Contact forces on a line: energy bounds for AAAAABB with masses 3 : 4

Particles on a continuous line, at zero total momentum, have H = Σpᵢ²/2mᵢ − Σgᵢⱼ δ(xᵢ − xⱼ), with ħ = 1, masses m_A = 3 and m_B = 4, and couplings g_AA = −1, g_AB = 3 and g_BB = 1. Like particles are bosons. Bound the bottom E of the spectrum of AAAAABB, and test its stability.

Bounds given as decimals are rounded outwards (lower ones down, upper ones up), and decimal values of ε down. Percentages come from the printed numbers.

Pairs. If the kinetic energy is shared out as Σaᵢⱼpᵢⱼ², with pᵢⱼ conjugate to xᵢ − xⱼ, each attractive pair contributes at least −g²/4a. With μ the reduced mass, the naive a = 1/(12μ) drops the pairs' overall motion, and Hall and Post's a = (mᵢ + mⱼ)/(2μΣm) does not. Their optimized version also mixes spectators' momenta into each pᵢⱼ (particles are numbered alphabetically). Percentages are gaps to the best upper bound, relative to its size.
The attractive pairs AB and BB get a = (7/144, 1/24) and E ≥ 10 × (−324/7) − 6 = −3282/7 (507%), or a = (49/552, 2/23) and E ≥ 10 × (−1242/49) − 23/8 ≥ −256.35 (232%). With p₁₆ = (p₁ − p₆)/2 − (65/294)(p₂ + p₃ + p₄ + p₅) − (1/7)p₇ and p₆₇ = (p₆ − p₇)/2, the shares can be a = (0.16023, 0.045620), rounded down, and E ≥ −145.91 (89%).

Orderings. Cut space into the orderings of the particles, and split each contact's g into shares y and y′ for the two orderings that meet there. In one ordering, give the particles numbers u that step up by y from left to right. Completing the squares |∂ᵢΨ + 2mᵢuᵢΨ|², with Σmu shifted to 0, absorbs those shares and leaves the energy ε = −2[Σmu² − (Σmu)²/Σm], so E ≥ min ε. One choice is y = g/2. Another is Barta's, 2mᵢuᵢ = −∂ᵢ ln ψ for ψ = exp(−Σκᵢⱼ|xᵢ − xⱼ|) with κ = μg, and then ε is ψ's local energy. Mirror images are counted together.
Here κ = −3/2 (AA), 36/7 (AB) and 2 (BB).
ordering | ε for y = g/2 | 2mu from ψ | its ε
AAAAABB | −503/23 | −30/7, −51/7, −72/7, −93/7, −114/7, 166/7, 194/7 | −13204/49
AAAABAB | −2337/23 | −30/7, −51/7, −72/7, −93/7, 94/7, −6, 194/7 | −8992/49
AAAABBA | −1079/23 | −30/7, −51/7, −72/7, −93/7, 94/7, 122/7, 30/7 | −6004/49
AAABAAB | −1937/23 | −30/7, −51/7, −72/7, 22/7, −3, −6, 194/7 | −940/7
AAABABA | −4362/23 | −30/7, −51/7, −72/7, 22/7, −3, 122/7, 30/7 | −3592/49
AAABBAA | −1367/23 | −30/7, −51/7, −72/7, 22/7, 50/7, 51/7, 30/7 | −2404/49
AABAAAB | −1487/23 | −30/7, −51/7, −50/7, 0, −3, −6, 194/7 | −5968/49
AABAABA | −3287/23 | −30/7, −51/7, −50/7, 0, −3, 122/7, 30/7 | −2980/49
AABABAA | −219 | −30/7, −51/7, −50/7, 0, 50/7, 51/7, 30/7 | −256/7
ABAAAAB | −987/23 | −30/7, −122/7, 3, 0, −3, −6, 194/7 | −7156/49
ABAAABA | −94 | −30/7, −122/7, 3, 0, −3, 122/7, 30/7 | −4168/49
BAAAAAB | −19 | −194/7, 6, 3, 0, −3, −6, 194/7 | −10144/49
Halving is limited by AABABAA, where u = (0, −1/2, 1, 5/2, 4, 11/2, 5) and E ≥ −2[1013/4 − (115/2)²/23] = −219 (183%). Barta's choice is limited by AAAAABB, and gives E ≥ −13204/49 (249%).

Best shares. Maximizing min ε, with y + y′ ≥ g at each contact, is a convex problem, whose solution is rounded here. The last column compares its multipliers with the orderings' probabilities in the best one-term trial state, each rounded so that they add up to 1.
ordering | y | ε | probability
AAAAABB | −0.37, −0.5, −0.5, −0.5, 3.31, 0.5 | −84.31 | 0.056 / 0.019
AAAABAB | −0.5, −0.5, −0.5, 2.26, −0.31, 2.3 | −83.79 | 0.072 / 0.034
AAAABBA | −0.5, −0.5, −0.5, 2.74, 0.5, 0.7 | −84.13 | 0.120 / 0.104
AAABAAB | −0.5, −0.5, 1.38, 0.74, −0.5, 2.66 | −84.04 | 0.077 / 0.049
AAABABA | −0.5, −0.5, 1.7, 0.26, 1.59, 0.34 | −84.13 | 0.132 / 0.149
AAABBAA | −0.5, −0.5, 2.1, 0.5, 1.41, −0.5 | −84.38 | 0.159 / 0.214
AABAAAB | −0.5, 0.61, 1.62, −0.5, −0.5, 2.88 | −84.11 | 0.069 / 0.054
AABAABA | −0.5, 0.79, 1.3, −0.5, 1.95, 0.12 | −83.47 | 0.124 / 0.162
AABABAA | −0.5, 1.05, 0.9, 0.9, 1.05, −0.5 | −83.82 | 0.077 / 0.116
ABAAAAB | −0.08, 2.39, −0.5, −0.5, −0.5, 3.01 | −84.06 | 0.052 / 0.037
ABAAABA | −0.01, 2.21, −0.5, −0.5, 2.21, −0.01 | −84.47 | 0.048 / 0.056
BAAAAAB | 3.08, −0.5, −0.5, −0.5, −0.5, 3.08 | −84.23 | 0.014 / 0.006
So E ≥ −84.47, and with six decimals in y, E ≥ −84.06 (8.8%, 0.1 s).

Upper bounds. The state exp(−Σ c × gap between neighbours) is continuous if each rate c depends only on the two groups that the gap separates, and an ordering then has weight Π1/c, as does its mirror image.
Barta's ψ has c = 30/7 (A|AAAABB), 194/7 (B|AAAAAB), 81/7 (AA|AAABB), 152/7 (AB|AAAAB), 360/7 (BB|AAAAA), 153/7 (AAA|AABB), 131/7 (AAB|AAAB) and 246/7 (ABB|AAAA), and the weighted mean of its ε gives E ≤ −68.96. Rates (7.6, 23, 16, 23, 41, 25, 23, 33) give −76.36, and a sum of six such terms gives −77.29 (9.9 s).

Result. The same method bounds the fragments, whose energies are the break-up thresholds. For the whole cluster, −84.06 ≤ E ≤ −77.29. The thresholds obey E(AAAABB) ≥ −71.68, E(AAABB) + E(AA) ≥ −56.91, E(AABB) + E(AAA) ≥ −39.73 and E(AAAB) + E(AAB) ≥ −33.28, and the rest are no lower than the last, so AAAAABB is stable by at least 5.6.